A strict-correlation bound on the ground state of four electrons hopping on 8 sites of a triangular lattice

A finite lattice model has four spin-polarized electrons, at most one per site. Along two unit vectors at 60°, the sites are A (1,0), B (2,0), C (3,0), D (1,1), E (2,1), F (3,1), G (1,2), H (0,3):

  A B C
   D E F
    G
   H

The gate-screened pair energy 120(1/r − 1/√(r² + 4)) is rounded to w = 66, 24, 18, 9, 7 at squared distances r² = 1, 3, 4, 7, 9. A trap 13r² around E gives the rounded site energies v = A 39, B 13, C 13, D 13, E 0, F 13, G 13, H 52. With n_i counting the particles on site i, the Hamiltonian is Ĥ = T + Σ v_i n_i + W, where W is the total repulsion and T hops with amplitude −t = −8 along the bonds AB, AD, BC, BD, BE, CE, CF, DE, DG, EF, EG, GH. E₀ is its lowest eigenvalue.

Bounds are rounded outwards (lower ones down, upper ones up). Gaps come from the printed numbers.

The pair energies are
   B  C  D  E  F  G  H
A 66 18 66 24  9 18  9
B    66 66 66 24 24  9
C       24 66 66 18  7
D          66 18 66 24
E             66 66 18
F                24  9
G                   66

Upper bounds. Without hopping, the best configuration (list of occupied sites) is ACFG, with repulsion 18 + 9 + 18 + 66 + 18 + 24 = 153 and site energy 78, so E₀ ≤ 231. A trial vector from diagonalizing 70 states gives E₀ ≤ 208.64, with ⟨n⟩ = A 0.82, B 0.26, C 0.59, D 0.17, E 0.16, F 0.99, G 0.36, H 0.65. Gaps are relative to the 22.36 that hopping gains.

Lower bounds. For any potential u, Ĥ = (T + Σ (v_i + u_i) n_i) + (W − Σ u_i n_i). The first part describes free fermions, and is at least the sum of its lowest filled levels, which are rounded down here. The second is classical, and is at least its minimum over the 70 configurations.
1. Take u = 0. The filled levels sum to −18.67 + 4.14 + 9.19 + 18.16 = 12.82. The classical minimum is 118, at ACFH. So E₀ ≥ 130.82 (gap 348%).
2. Take u = −v, which leaves bare hopping. The filled levels sum to −27.76 − 10.64 − 8.53 + 1.80 = −45.13. The classical minimum is 153 + 78 = 231, at ACFG. So E₀ ≥ 185.87 (gap 102%).
3. Take the mean field of the trial occupations, Σ_{j≠i} w_ij ⟨n_j⟩, rounded and shifted: u = (11, 100, 70, 100, 135, 28, 67, 0). The filled levels sum to 38.48 + 47.58 + 49.80 + 78.00 = 213.86. The classical minimum is 205 − 305 = −100, at CDEH. So E₀ ≥ 113.86 (gap 424%).
4. Maximize over u, which is Kohn–Sham theory with the strictly correlated functional, and round: u = (15, 49, 41, 47, 66, 34, 43, 0). The filled levels sum to 30.79 + 42.17 + 46.28 + 56.72 = 175.96. The classical minimum is 142 − 122 = 20, at ACEH (tied with ACFG, AEFH and BDFH). So E₀ ≥ 195.96 (gap 57%).

Before u is rounded, mixtures of the free ground states and of the classical minima share one density, A 0.70, B 0.30, C 0.54, D 0.30, E 0.24, F 0.92, G 0.46, H 0.54 (uncertified). The determinant of the filled levels is itself a trial state, with energy at most 219.3. The gap of 12.68 has two sources: the trial vector lies 4.70 above step 4's sum of levels and 7.98 above its classical minimum. Eight of the vector's likeliest configurations are
configuration | repulsion W | Σu | W − Σu above its minimum | probability
ACFH | 18 + 9 + 9 + 66 + 7 + 9 = 118 | 90 | 8 | 0.236
ACFG | 18 + 9 + 18 + 66 + 18 + 24 = 153 | 133 | 0 | 0.210
ABFH | 66 + 9 + 9 + 24 + 9 + 9 = 126 | 98 | 8 | 0.119
AEFH | 24 + 9 + 9 + 66 + 18 + 9 = 135 | 115 | 0 | 0.116
CDFH | 24 + 66 + 7 + 18 + 24 + 9 = 148 | 122 | 6 | 0.085
ABFG | 66 + 9 + 18 + 24 + 24 + 24 = 165 | 141 | 4 | 0.075
BDFH | 66 + 24 + 9 + 18 + 24 + 9 = 150 | 130 | 0 | 0.028
AEFG | 24 + 9 + 18 + 66 + 66 + 24 = 207 | 158 | 29 | 0.021

Changing the hopping, with u optimized anew and each gap relative to that hopping's gain:
t | E₀ ≥, with u = 0 | E₀ ≥, best u | E₀ ≤ | gap
1 | 154.1 | 229.278 | 230.529 | 266%
5 | 141.5 | 211.05 | 220.29 | 86%
8 | 130.8 | 195.96 | 208.64 | 57%
15 | 101.0 | 160.25 | 177.72 | 33%
50 | −81.4 | −24.63 | −4.21 | 8.7%
100 | −358.9 | −303.51 | −282.69 | 4.1%